Borromean windows of AAAAB and its parts, in Morse wells

Particles move in the three-dimensional continuum at zero total momentum, with H = Σkᵢpᵢ² + gΣxᵢⱼ v(rᵢⱼ), p = −i∇ and v(r) = exp(−2r) − exp(−r). Here k = ħ²/2m is 1/2 for A and 1 for B, and x is 0.53 for AA and 1 for AB. Like particles are bosons. For AAA, AAB, AAAA, AAAB and AAAAB, numbered as written, bound the critical g above which H has negative spectrum. Which can be bound while none of their parts is?

Bounds are rounded outwards (lower ones down, upper ones up), which can only narrow a proved window. The table's ratios come from the printed bounds, and are also rounded outwards.

Counting nodes at zero energy shows that p² + gv first binds at g₀ ∈ [1.8283, 1.8284]. So a pair binds at g₀(kᵢ + kⱼ)/x, which is in [3.449, 3.450] for AA and [2.742, 2.743] for AB.
If the kinetic energy T is at least Σaᵢⱼpᵢⱼ², with each pᵢⱼ conjugate to rᵢⱼ, then H ≥ 0 for g ≤ g₀ min(a/x). The naive shares (kᵢ + kⱼ)/(number of bodies − 1) drop each pair's overall motion, and Hall and Post's (kᵢ + kⱼ)(mᵢ + mⱼ)/Σm do not. Better still, take a simplex with squared edges Dᵢⱼ, put (Dⱼₗ − Dᵢₗ)/2Dᵢⱼ of each spectator's pₗ into pᵢⱼ, match T whenever pᵢ = −pⱼ and the rest vanish, and tune D until a is nearly proportional to x. Shares and their equations are exact rationals, used unrounded, and decimals of a/x are rounded down. In the other direction, a trial state has negative energy above g = ⟨T⟩/⟨−Σxv⟩.

AAA. For AA, the naive a/x = 0.9433 gives 1.724, and Hall and Post's 1.257 gives 2.298. A Gaussian with ⟨r²⟩ ≈ 19.4 has ⟨T⟩ ≤ 0.2316 and ⟨Σxv⟩ ≤ −0.06784, so its energy is negative from g = 3.414.

AAB. For AA and AB, the naive a/x = (0.9433, 3/4) gives 1.371, and Hall and Post's (1.509, 9/10) gives 1.645. Edges D₁₂ = 11 and D₁₃ = 12 give p₁₂ = (p₁ − p₂)/2 and p₁₃ = (p₁ − p₃)/2 + (1/24)p₂. Matching needs
a₁₂ + (121/288) a₁₃ = 1
(1/4) a₁₂ + (745/576) a₁₃ = 3/2
so T = (764/1369) p₁₂² + (1440/1369) (p₁₃² + p₂₃²). Now a/x ≥ (1.052, 1.051), and nothing binds up to 1.921. A Gaussian with ⟨r²⟩ ≈ (18.3, 19.8) has ⟨T⟩ ≤ 0.3081 and ⟨Σxv⟩ ≤ −0.1078, so its energy is negative from g = 2.859.

AAAA. For AA, the naive a/x = 0.6289 gives 1.149, and Hall and Post's 0.9433 gives 1.724. A Gaussian with ⟨r²⟩ ≈ 19.4 has ⟨T⟩ ≤ 0.3474 and ⟨Σxv⟩ ≤ −0.1356, so its energy is negative from g = 2.562.

AAAB. For AA and AB, the naive a/x = (0.6289, 1/2) gives 0.914, and Hall and Post's (1.078, 9/14) gives 1.175. Edges D₁₂ = 13 and D₁₄ = 14 give p₁₂ = (p₁ − p₂)/2 and p₁₄ = (p₁ − p₄)/2 + (1/28)(p₂ + p₃). Matching needs
(3/2) a₁₂ + (169/392) a₁₄ = 1
(1/2) a₁₂ + (617/392) a₁₄ = 3/2
so T = (727/1682) (p₁₂² + p₁₃² + p₂₃²) + (686/841) (p₁₄² + p₂₄² + p₃₄²). Now a/x ≥ (0.8155, 0.8156), and nothing binds up to 1.490. A Gaussian with ⟨r²⟩ ≈ (18.6, 19.9) has ⟨T⟩ ≤ 0.4333 and ⟨Σxv⟩ ≤ −0.1957, so its energy is negative from g = 2.215.

AAAAB. For AA and AB, the naive a/x = (0.4716, 3/8) gives 0.685, and Hall and Post's (0.8385, 1/2) gives 0.914. Edges D₁₂ = 28 and D₁₅ = 30 give p₁₂ = (p₁ − p₂)/2 and p₁₅ = (p₁ − p₅)/2 + (1/30)(p₂ + p₃ + p₄). Matching needs
2 a₁₂ + (98/225) a₁₅ = 1
(3/4) a₁₂ + (139/75) a₁₅ = 3/2
so T = (60/169) (p₁₂² + p₁₃² + p₁₄² + p₂₃² + p₂₄² + p₃₄²) + (225/338) (p₁₅² + p₂₅² + p₃₅² + p₄₅²). Now a/x ≥ (0.6698, 0.6656), and nothing binds up to 1.216. A Gaussian with ⟨r²⟩ ≈ (18.8, 20.0) has ⟨T⟩ ≤ 0.5548 and ⟨Σxv⟩ ≤ −0.3061, so its energy is negative from g = 1.813.

Sums of correlated Gaussians (their number and time in brackets) give upper bounds. The last column is the critical g relative to the g at which one of the cluster's pairs first binds, so it is at most 1.
cluster | critical g ≥ | ≤, small basis | ≤, large basis | ratio
AAA | 2.298 | 2.753 (8, 0.2 s) | 2.750 (32, 4.3 s) | [0.666, 0.798]
AAB | 1.921 | 2.309 (8, 0.1 s) | 2.296 (32, 1.8 s) | [0.700, 0.838]
AAAA | 1.724 | 2.196 (6, 1.1 s) | 2.192 (28, 32 s) | [0.499, 0.636]
AAAB | 1.490 | 1.906 (6, 0.3 s) | 1.893 (28, 7.8 s) | [0.543, 0.691]
AAAAB | 1.216 | 1.604 (6, 1.8 s) | 1.598 (28, 53 s) | [0.443, 0.583]
AAA is bound with no bound part for 2.750 < g ≤ 3.449. AAB is bound with no bound part for 2.296 < g ≤ 2.742. AAAA is bound with no bound part for 2.192 < g ≤ 2.298. AAAB is bound with no bound part for 1.893 < g ≤ 1.921. AAAAB has negative spectrum before any pair does, but AAAB is only excluded up to 1.490, so which of them binds first is undecided.